Limits on short-range order in an alloy on the chain

The infinite chain has a site at every integer x, and R is the distance between two sites. A fraction θ of the sites hold solute atoms (n = 1), and the rest host atoms (n = 0). Each symmetry class of pairs has a mean P = ⟨nᵢnⱼ⟩ and a Warren–Cowley parameter α = (P − θ²)/(θ − θ²).

class | R² | example | pairs per site
1 | 1 | 0 to 1 | 1
2 | 4 | 0 to 2 | 1
3 | 9 | 0 to 3 | 1

Bound α₃ from both sides, over all arrangements with (θ, α₁, α₂) = (1/2, 0.8, 0.7), (1/2, −0.3, 0.2), (1/2, −0.25, −0.4), (1/5, 0.7, 0.7), (1/2, −0.6, 0.7), (2/5, −0.35, −0.15), (1/4, −0.3, 0.3) or (1/6, 0.3, −0.15).

An inequality that holds in every state of a small cluster can be averaged over all the cluster's symmetry images. That makes it a linear constraint on the moments (θ, P₁, P₂, P₃) in any configuration, periodic or not. Below, a, b, c, … are the values on a cluster's sites, in order, and brackets give the classes of their pairs. Coexisting domains of periodic structures attain any weighted mean of their moments.

For (1/2, 0.8, 0.7), P = (1 + α)/4.
Trivially P₁ ≥ 0, so α₁ ≥ −1. Let I be solute atoms only where x ≡ 0 mod 2 (2-site cell), with moments (1/2, 0, 1/2, 0). Pure I attains it.
On the pair a at 0, b at 1 [in class 1], L₁ = ⟨b(1−a)⟩ = θ − P₁ ≥ 0.
P₁ = θ − L₁ ≤ 1/2, so α₁ ≤ 1. Let II be the pure host, with moments (0, 0, 0, 0). Let III be the pure solute, with moments (1, 1, 1, 1). The mixture (1/2) II + (1/2) III attains it.

Now fix α₁ = 0.8, so that P₁ = 9/20.
On the straight row a at 0, b at 1, c at 2 [ab, bc in class 1; ac in 2], the integer N = a−b+c has ⟨N⟩ = θ and ⟨N²⟩ = 3θ − 4P₁ + 2P₂, so N(N−1) ≥ 0 gives L₂ = θ − 2P₁ + P₂ ≥ 0.
P₂ = 2P₁ + L₂ − θ ≥ 2/5, so α₂ ≥ 3/5. Let IV be solute atoms only where x ≡ 0, 1 mod 5 (5-site cell), with moments (2/5, 1/5, 0, 0). The mixture (7/20) II + (1/4) IV + (2/5) III attains it.
On the pair 0, 2 [in class 2], L₃ = ⟨b(1−a)⟩ = θ − P₂ ≥ 0.
P₂ = θ − L₃ ≤ 1/2, so α₂ ≤ 1. The mixture (9/20) II + (1/10) I + (9/20) III attains it.

Now fix α₂ = 0.7, so that P₁ = 9/20 and P₂ = 17/40.
On the straight row 0, 1, 3 [ab in 1; bc in 2; ac in 3], (a−b+c)(a−b+c−1) ≥ 0 gives L₄ = θ − P₁ − P₂ + P₃ ≥ 0.
P₃ = P₁ + P₂ + L₄ − θ ≥ 3/8, so α₃ ≥ 1/2. Let V be solute atoms only where x ≡ 0, 1, 2 mod 6 (6-site cell), with moments (1/2, 1/3, 1/6, 0). The mixture (3/8) II + (1/40) I + (9/40) V + (3/8) III attains it.
On the sites of L₄, (b+c−a)(b+c−a−1) ≥ 0 gives L₅ = θ − P₁ + P₂ − P₃ ≥ 0.
P₃ = θ − P₁ + P₂ − L₅ ≤ 19/40, so α₃ ≤ 9/10. Let VI be solute atoms only where x ≡ 0, 1 mod 4 (4-site cell), with moments (1/2, 1/4, 0, 1/4). Let VII be host atoms only where x ≡ 0 mod 3 (3-site cell), with moments (2/3, 1/3, 1/3, 2/3). The mixture (17/40) II + (1/10) VI + (3/40) VII + (2/5) III attains it. These bounds on α₃ span 20% of a lone pair's range, −1 to 1. They rule out α₃ = 0.

For (1/2, −0.3, 0.2), P = (1 + α)/4, so P₁ = 7/40 and P₂ = 3/10.
On the sites of L₄, (a+b+c−1)(a+b+c−2) ≥ 0 gives L₆ = 1 − 3θ + P₁ + P₂ + P₃ ≥ 0.
P₃ = 3θ + L₆ − 1 − P₁ − P₂ ≥ 1/40, so α₃ ≥ −9/10. The mixture (9/20) I + (1/10) VI + (9/20) V attains it.
On the sites of L₄, (a+b−c)(a+b−c−1) ≥ 0 gives L₇ = θ + P₁ − P₂ − P₃ ≥ 0.
P₃ = θ + P₁ − P₂ − L₇ ≤ 3/8, so α₃ ≤ 1/2. Let VIII be solute atoms only where x ≡ 0 mod 3 (3-site cell), with moments (1/3, 0, 0, 1/3). The mixture (3/20) II + (3/40) VIII + (1/4) I + (21/40) VII attains it. These bounds on α₃ span 70% of a lone pair's range, −1 to 1.

For (1/2, −0.25, −0.4), P = (1 + α)/4, so P₁ = 3/16 and P₂ = 3/20.
P₃ = 3θ + L₆ − 1 − P₁ − P₂ ≥ 13/80, so α₃ ≥ −7/20. The mixture (11/40) I + (13/20) VI + (3/40) V attains it.
P₃ = θ − P₁ + P₂ − L₅ ≤ 37/80, so α₃ ≤ 17/20. The mixture (1/40) II + (3/8) VIII + (3/20) VI + (9/20) VII attains it. These bounds on α₃ span 60% of a lone pair's range, −1 to 1.

For (1/5, 0.7, 0.7), P = (1 + 4α)/25, so P₁ = 19/125 and P₂ = 19/125.
P₃ = P₁ + P₂ + L₄ − θ ≥ 13/125, so α₃ ≥ 2/5. The mixture (88/125) II + (6/125) I + (18/125) V + (13/125) III attains it.
P₃ = θ − P₁ + P₂ − L₅ ≤ 1/5, so α₃ ≤ 1. The mixture (94/125) II + (18/125) VII + (13/125) III attains it. These bounds on α₃ span 48% of a lone pair's range, −1/4 to 1. They rule out α₃ = 0.

For (1/2, −0.6, 0.7), P = (1 + α)/4, so P₁ = 1/10 and P₂ = 17/40.
P₃ = P₁ + P₂ + L₄ − θ ≥ 1/40, so α₃ ≥ −9/10. The mixture (1/40) II + (29/40) I + (9/40) V + (1/40) III attains it.
P₃ = θ + P₁ − P₂ − L₇ ≤ 7/40, so α₃ ≤ −3/10. The mixture (1/10) II + (13/20) I + (9/40) VII + (1/40) III attains it. These bounds on α₃ span 30% of a lone pair's range, −1 to 1. They rule out α₃ = 0.

For (2/5, −0.35, −0.15), P = (4 + 6α)/25, so P₁ = 19/250 and P₂ = 31/250.
On the straight row a at −1, b at 0, c at 1, d at 2 [ab, bc, cd in 1; ac, bd in 2; ad in 3], N = a+b+c+d has ⟨N⟩ = 4θ and ⟨N²⟩ = 4θ + 6P₁ + 4P₂ + 2P₃, so (N−1)(N−2) ≥ 0 gives L₈ = 1 − 4θ + 3P₁ + 2P₂ + P₃ ≥ 0.
P₃ = 4θ + L₈ − 1 − 3P₁ − 2P₂ ≥ 31/250, so α₃ ≥ −3/20. Let IX be solute atoms only where x ≡ 0 mod 4 (4-site cell), with moments (1/4, 0, 0, 0). The mixture (38/125) IX + (18/125) VIII + (31/125) I + (38/125) VI attains it.
P₃ = θ + P₁ − P₂ − L₇ ≤ 44/125, so α₃ ≤ 4/5. The mixture (19/250) II + (3/5) VIII + (12/125) I + (57/250) VII attains it. These bounds on α₃ span 57% of a lone pair's range, −2/3 to 1.

For (1/4, −0.3, 0.3), P = (1 + 3α)/16, so P₁ = 1/160 and P₂ = 19/160.
Trivially P₃ ≥ 0, so α₃ ≥ −1/3. The mixture (1/4) II + (1/2) IX + (37/160) I + (3/160) V attains it.
P₃ = θ + P₁ − P₂ − L₇ ≤ 11/80, so α₃ ≤ 2/5. The mixture (61/160) II + (3/8) VIII + (9/40) I + (3/160) VII attains it. These bounds on α₃ span 55% of a lone pair's range, −1/3 to 1.

For (1/6, 0.3, −0.15), P = (1 + 5α)/36, so P₁ = 5/72 and P₂ = 1/144.
Trivially P₃ ≥ 0, so α₃ ≥ −1/5. The mixture (13/24) II + (5/36) IX + (5/18) IV + (1/24) V attains it.
P₃ = θ − P₁ + P₂ − L₅ ≤ 5/48, so α₃ ≤ 11/20. The mixture (31/48) II + (1/12) VIII + (1/4) VI + (1/48) VII attains it. These bounds on α₃ span 63% of a lone pair's range, −1/5 to 1.

The searches whose results were kept took under 0.01 s, with candidate clusters and inequalities already listed.